Ground-state bootstrap of three coupled Kerr oscillators with one-photon driving

Bosonic modes a, b and c have, with no cut-off on the number of quanta,
  H = a†²a² − a†a − (a† + a) + b†²b² − b†b − (b† + b) + c†²c² − c†c − (c† + c) − (a†b† + ab) − (b†c† + bc) − (a†c† + ac).
Bound its lowest eigenvalue E₀ on both sides.

Bounds, including derived ones, are rounded outwards (lower ones down, upper ones up). Widths and growth factors come from the printed numbers, and keep two significant digits.

Means are taken in a ground state, averaged over (b, c) → (c, b), (a, b) → (b, a) and complex conjugation, so they are real. The equations of motion are
  [a, H] = 2a†a² − a − b† − c† − 1
  [b, H] = 2b†b² − a† − b − c† − 1
  [c, H] = 2c†c² − a† − b† − c − 1
Stationarity, ⟨[O, H]⟩ = 0, gives
  O = a: 2⟨a†a²⟩ − ⟨a⟩ − ⟨b⟩ − ⟨c⟩ − 1 = 0
  O = a²: 4⟨a†a³⟩ − 2⟨b†a⟩ − 2⟨c†a⟩ − 2⟨a⟩ = 0
  O = ab: 2⟨a†a²b⟩ + 2⟨b†ab²⟩ − ⟨a†a⟩ − 2⟨ab⟩ − ⟨c†a⟩ − ⟨b†b⟩ − ⟨c†b⟩ − ⟨a⟩ − ⟨b⟩ − 1 = 0
  O = b: 2⟨b†b²⟩ − ⟨a⟩ − ⟨b⟩ − ⟨c⟩ − 1 = 0
  O = c: 2⟨c†c²⟩ − ⟨a⟩ − ⟨b⟩ − ⟨c⟩ − 1 = 0
No operator lowers the ground energy, so ⟨O†[H, O]⟩ ≥ 0:
  O = a: −2⟨a†²a²⟩ + ⟨a†a⟩ + ⟨ab⟩ + ⟨ac⟩ + ⟨a⟩ ≥ 0
  O = a†: 2⟨a†²a²⟩ + 3⟨a†a⟩ − ⟨ab⟩ − ⟨ac⟩ − ⟨a⟩ − 1 ≥ 0
  O = a†a: ⟨ab⟩ + ⟨ac⟩ + ⟨a⟩ ≥ 0
  O = a†b: 2⟨a†²b†a²b⟩ − 2⟨a†b†²ab²⟩ + ⟨a†a²b⟩ + 4⟨a†b†ab⟩ + ⟨a†abc⟩ − ⟨b†ab²⟩ − ⟨b†abc⟩ − 2⟨b†²b²⟩ + ⟨a†ab⟩ − ⟨b†ab⟩ + 2⟨ab⟩ + ⟨bc⟩ + ⟨b⟩ ≥ 0

By themselves, squares O†O with O above degree 2 add nothing, since their leading terms can't cancel. They count in the rows that impose both ⟨O†O⟩ ≥ 0 and ⟨O†[H, O]⟩ ≥ 0. The table has the least and greatest ⟨H⟩ that the constraints allow, for all O up to a degree, from exactly checked semidefinite duals. The width between them is relative to 2.33, the best upper bound's gain over the best coherent state, whose energy is about −14.544.

constraints | free moments | lower | upper | width | seconds
squares only | 28 | −16.8779 | none | — | 0.1
both, degree 2 | 44 | −16.8778 | −1.61 | 6.6 | 0.3
both, degree 3 | 155 | −16.872090 | −15.94 | 0.40 | 11

A trial state with 18 oscillator states a mode gives E₀ ≤ −16.872057. With constraints left out at degree 3, each bound's distance from the opposite end of the best interval, [−16.872090, −16.872057], grows by the factor in brackets:

restriction | lower | upper
O above degree 2 only annihilates | −16.8765 (×130) | −2.64 (×15)
O above degree 2 has at most one creation operator | −16.8740 (×59) | −5.50 (×12)
no O above degree 2 mixes modes | −16.8736 (×47) | −3.12 (×15)
⟨O†[H, O]⟩ ≥ 0 only to degree 2, stationarity kept | −16.87256 (×15) | −6.50 (×11)
⟨O†O⟩ only to degree 2 | −16.8767 (×140) | −8.00 (×9.5)

With ⟨H⟩ at most the trial state's energy, the constraints bound other means, beside uncertified values.

mean of | certified at degree 3 | an optimum with squares only
a†a | [2.11865, 2.11871] | 2.12
a†²a² | [3.40383, 3.40398] | 3.40
a† + a | [2.78052, 2.78059] | 2.78
a†² + a² | [3.12179, 3.12190] | 3.12
a†b + b†a | [3.72820, 3.72833] | 3.72
a†b† + ab | [4.12864, 4.12873] | 4.13
a†b†ab | [4.72718, 4.72735] | 4.73

The best coherent state, rounded to a = 1.4, b = 1.4 and c = 1.4, gives E₀ ≤ −14.515. The ratio ⟨a†²a²⟩/⟨a†a⟩² is in [0.7582, 0.7584], so the number distribution is narrower than Poisson's. The variance of a + a† is in [0.6274, 0.6281], below the vacuum's 1. The covariance of a†a and b†b is positive, in [0.23824, 0.23868].